Handy–Bessis bounds for the potential 6/r⁴ − 3/r (three dimensions, ℓ = 2)

A particle in three dimensions has H = p² + V(r), with V = 6/r⁴ − 3/r and ħ = 2m = 1. Its angular momentum is ℓ = 2. The continuous spectrum starts at 0. Bound the lowest level of this sector, E₀.

Bounds, including derived ones, are rounded outwards (lower ones down, upper ones up). Widths and widening factors come from the printed numbers.

The reduced radial function u obeys −u″ + Uu = Eu, with U = 6r⁻⁴ + 6r⁻² − 3r⁻¹, and vanishes at the origin faster than any power. The lowest state has no node, so μₜ = ∫rᵗu dr are the moments of a positive measure. For a test function h, (H − E)h = R with
  R = −h″ + (−3r⁻¹ + 6r⁻² + 6r⁻⁴ − E)h.
At E = E₀, ∫Ru dr = 0. Taking h = rᵗ for any integer t gives
  −Eμₜ − 3μₜ₋₁ − (t + 2)(t − 3)μₜ₋₂ + 6μₜ₋₄ = 0
With μ₀ = 1, in terms of E, μ₁, μ₋₁ and μ₋₂,
  μ₋₄ = (E + 3μ₋₁ − 6μ₋₂)/6
  μ₋₅ = (−6 − 2Eμ₁ + 12μ₋₁ + 3Eμ₋₁ + 9μ₋₂)/18
  μ₋₃ = (3 + Eμ₁ − 6μ₋₁)/6
  μ₋₆ = (3 + Eμ₁ − 6μ₋₁ + 2Eμ₋₂)/12

Their Hankel matrix must be positive, also when weighted by r. Where that fails, some h has R > 0, which the integral above forbids at E₀. At E = −0.26,
  h = r⁵ − 100r⁴ + 4000r³ − 72000r² + 571000r − 1518000 + 1990000r⁻¹ − 1200000r⁻² + 300000r⁻³
  h″ = 20r³ − 1200r² + 24000r − 144000 + 3980000r⁻³ − 7200000r⁻⁴ + 3600000r⁻⁵
  R = 0.26r⁵ − 29r⁴ + 1326r³ − 30120r² + 364466r − 2396280 + 8521400r⁻¹ − 15822000r⁻² + 15064000r⁻³ − 10008000r⁻⁴ + 10140000r⁻⁵ − 7200000r⁻⁶ + 1800000r⁻⁷
R is positive for r > 0, with minimum 88 at r ≈ 14.5. As h > 0 too, the local energy E + R/h exceeds E, and E₀ > −0.26 (Barta).
At E = −0.18,
  h = r⁴ − 70r³ + 1760r² − 17000r + 47800 − 49000r⁻¹ + 20000r⁻²
  h″ = 12r² − 420r + 3520 − 98000r⁻³ + 120000r⁻⁴
  R = 0.18r⁴ − 15.6r³ + 520.8r² − 8340r + 66650 − 254640r⁻¹ + 447960r⁻² − 358000r⁻³ + 286800r⁻⁴ − 294000r⁻⁵ + 120000r⁻⁶
R is positive for r > 0, with minimum 18 at r ≈ 3.17. Here h changes sign at r ≈ 2.21 and 15.0. Kept only where h < 0, so that hR < 0, the test function is a trial state of energy below E, so E₀ < −0.18.
The table has the best bounds found as more moments are used, each with an exactly checked h. Diagonalization guides the search for E. The interval's width is relative to the first excitation energy in this sector, E₁ − E₀ ≈ 0.103.

moments | matrix size | E₀ | width | seconds
r⁻³ to r | 3 | ≥ −0.357 | — | 0.01
r⁻⁴ to r² | 4 | ≥ −0.357 | — | 0.01
r⁻⁵ to r³ | 5 | ≥ −0.276 | — | 0.02
r⁻⁶ to r⁴ | 6 | [−0.276, −0.195] | 0.79 | 0.03
r⁻⁷ to r⁵ | 7 | [−0.253, −0.195] | 0.56 | 0.04
r⁻⁸ to r⁶ | 8 | [−0.253, −0.220] | 0.32 | 0.04
r⁻⁹ to r⁷ | 9 | [−0.247, −0.227] | 0.19 | 0.05
r⁻¹¹ to r⁹ | 11 | [−0.2414, −0.2364] | 0.049 | 0.08
r⁻¹³ to r¹¹ | 13 | [−0.2388, −0.23799] | 0.0079 | 0.1
r⁻¹⁵ to r¹³ | 15 | [−0.23826, −0.23812] | 0.0014 | 0.2
r⁻¹⁷ to r¹⁵ | 17 | [−0.238212, −0.238149] | 6.1×10⁻⁴ | 0.2
r⁻²¹ to r¹⁹ | 21 | [−0.2381820, −0.2381760] | 5.8×10⁻⁵ | 0.5

With moments from r⁻¹¹ to r⁹: leaving out the matrix weighted by r widens the interval to [−0.2426, −0.230], by a factor of 2.5.

Let E* be the lowest level for ℓ = 3. With test functions h,
  R = −h″ + (−3r⁻¹ + 12r⁻² + 6r⁻⁴ − E)h
  −Eμₜ − 3μₜ₋₁ − (t + 3)(t − 4)μₜ₋₂ + 6μₜ₋₄ = 0
  μ₋₄ = (E + 3μ₋₁ − 12μ₋₂)/6
  μ₋₅ = (−15 − 5Eμ₁ + 60μ₋₁ + 3Eμ₋₁ + 9μ₋₂)/18
  μ₋₃ = (3 + Eμ₁ − 12μ₋₁)/6
At E = −0.16,
  h = r³ − 50r² + 760r − 2400 + 3000r⁻¹
  h″ = 6r − 100 + 6000r⁻³
  R = 0.16r³ − 11r² + 277.6r − 3164 + 16806r⁻¹ − 38100r⁻² + 34560r⁻³ − 14400r⁻⁴ + 18000r⁻⁵
R is positive for r > 0, with minimum 2.5 at r ≈ 8.89. Also h > 0, so E* > −0.16.
At E = −0.1,
  h = r⁴ − 130r³ + 6000r² − 110000r + 620000 − 1200000r⁻¹ + 1000000r⁻²
  h″ = 12r² − 780r + 12000 − 2400000r⁻³ + 6000000r⁻⁴
  R = 0.1r⁴ − 16r³ + 990r² − 29780r + 452006 − 3300780r⁻¹ + 11176000r⁻² − 15660000r⁻³ + 9720000r⁻⁴ − 7200000r⁻⁵ + 6000000r⁻⁶
R is positive for r > 0, with minimum 87 at r ≈ 5.76. Here h changes sign at r ≈ 5.16 and 32.6, so E* < −0.1.
Moments from r⁻²¹ to r¹⁹ put E* in [−0.1395506, −0.1395480], and E* − E₀ in [0.0986254, 0.0986340].